Extended Bose–Hubbard model on the hexagonal close-packed lattice at filling 1/2

Each site of the infinite hexagonal close-packed lattice holds any number of bosons, n = b†b. A site has 6 in-plane bonds and 6 interlayer bonds.
H = −Σ_in-plane K_ij − Σ_interlayer K_ij + 4 Σ_in-plane n_i n_j + 4 Σ_interlayer n_i n_j + Σ u_i, with K_ij = b_i†b_j + h.c. and u = 20n(n − 1).
Bound e, the lowest energy per site at mean density ⟨n⟩ = 1/2.

Bounds and percentage ranges are rounded outwards (lower ends down, upper ends up), and the tail's coefficients down. Gaps and other percentages come from the printed numbers.

Anderson's bound writes H as a sum of overlapping cluster Hamiltonians h, each at least its lowest level. Single bonds need no chemical potential here. Each h conserves N = Σ n, so small N can be diagonalized (levels at or near the minimum are rounded down, to certified floors). For the tail of large N, h is bounded by a sum of one-site floors, since ±K_ij ≤ n_i + n_j, and n_i n_j ≥ 0.
An in-plane bond has h = −K₁₂ + 4n₁n₂ + (1/12)(u₁ + u₂). On |1, 1⟩, |2, 0⟩ (symmetrized) it is [4, −2; −2, 10/3]. For N = 0…2 the lowest levels are 0, −1.0001, 1.639. For whole n the floor is (5/3)n² − (8/3)n ≥ 2n − 3 on each end, so h ≥ 2N − 6, which is at least 0 from N = 3 on.
An interlayer bond has the same h as an in-plane bond.
So e ≥ 3 × (−1.0001) + 3 × (−1.0001) ≥ −6.001.

For the star of bonds around a site, let h be 0.28u − 3.66n at the centre, plus the mean of 0.36u − 2.11n − 3K + 12n n_centre over its 6 in-plane neighbours, plus the mean of 0.36u − 2.11n − 3K + 12n n_centre over its 6 interlayer neighbours. For N = 0…15 the lowest levels are 0, −4.401, −4.338, −4.074, −3.867, −3.76, −3.738, −3.776, −3.858, −3.969, −4.1, −4.247, −4.4053, −2.662, −0.811, 1.12, and none is below 3.111 from there to N = 23. For whole n the floor is 5.6n² − 15.26n ≥ 2n − 12.12 on the centre, 1.2n² − 2.0517n ≥ 2n − 3.3034 on each of 6 tips and 1.2n² − 2.0517n ≥ 2n − 3.3034 on each of 6 tips, so h ≥ 2N − 51.7608, which is at least −3.7608 from N = 24 on. The stars add up to H with u replaced by u − 7.88n, so e ≥ 3.94 − 4.4053 ≥ −0.466.

Trial states bound e from above. The best Gutzwiller product of one-site states that was found has probabilities P(0), P(1), … ≈ 0.520, 0.461, 0.019, <0.001, … with |⟨b⟩| = 0.63. From its unrounded amplitudes, on-site energy 0.792, neighbours' interaction 6 and hopping −4.7 give e ≤ 2.092. Products of clusters of 2 sites, holding 1/6 of the interlayer bonds, give 2.044. Those of 3 sites, holding 1/9 of the in-plane bonds and 2/9 of the interlayer bonds, give 2.000. Those of 4 sites, holding 1/4 of the in-plane bonds and 1/4 of the interlayer bonds, give 1.956.

In the table, a cluster's bonds first have equal weights within a class, each with its share of its ends. Then each u, n, K_ij and n_i n_j gets its own weight. The chemical potential is optimized for every entry. Sectors up to the listed N are certified one by one, on symmetric states, which hold the lowest level by Perron–Frobenius. A 4-clique is four mutually bonded sites. An asterisk means that the tail's floor is reached, so a higher N could do better. Gaps from the reweighted bounds to 1.956 are relative to T = 4.68, the size of the hopping energy in the cluster product.
clusters | sites | N ≤ | states in the largest sector | e ≥ (equal) | e ≥ (reweighted) | gap | seconds
bonds | 2, 2 | 24 | 13 | −6.001 | −6.001 | 170% | 0.1
triangles | 3, 3, 3 | 6 | 16 | −1.680 | −1.334 | 70% | 0.2
4-cliques | 4 | 6 | 23 | −1.083 | −1.083 | 65% | 0.06
stars | 13 | 22 | 103823 | −1.471* | −0.463* | 52% | 80

For the stars, leaving the weights of n or of u unoptimized gives −0.686 or −1.396. With all weights free, also making equivalent sites agree on every P(n) up to n = 4 adds nothing visible. Thus −0.463 ≤ e ≤ 1.956, and the Gutzwiller bound is too high by 2.9% to 55% of T.

With the hopping scaled by s, using reweighted 4-cliques:
s | e ≥ | Gutzwiller e ≤ | its largest |⟨b⟩|
1/4 | 2.894 | 4.001 | <0.01
1/2 | 1.641 | 4.001 | <0.01
3/4 | 0.303 | 3.226 | 0.60
5/4 | −2.501 | 0.883 | 0.64
3/2 | −3.938 | −0.382 | 0.66
2 | −6.849 | −3.026 | 0.67
As e is concave in s, the true hopping energy at s = 1 is at least (−6.849 − 1.956)/1 = −8.805 and at most (1.956 − 2.894)/0.75 < −1.250.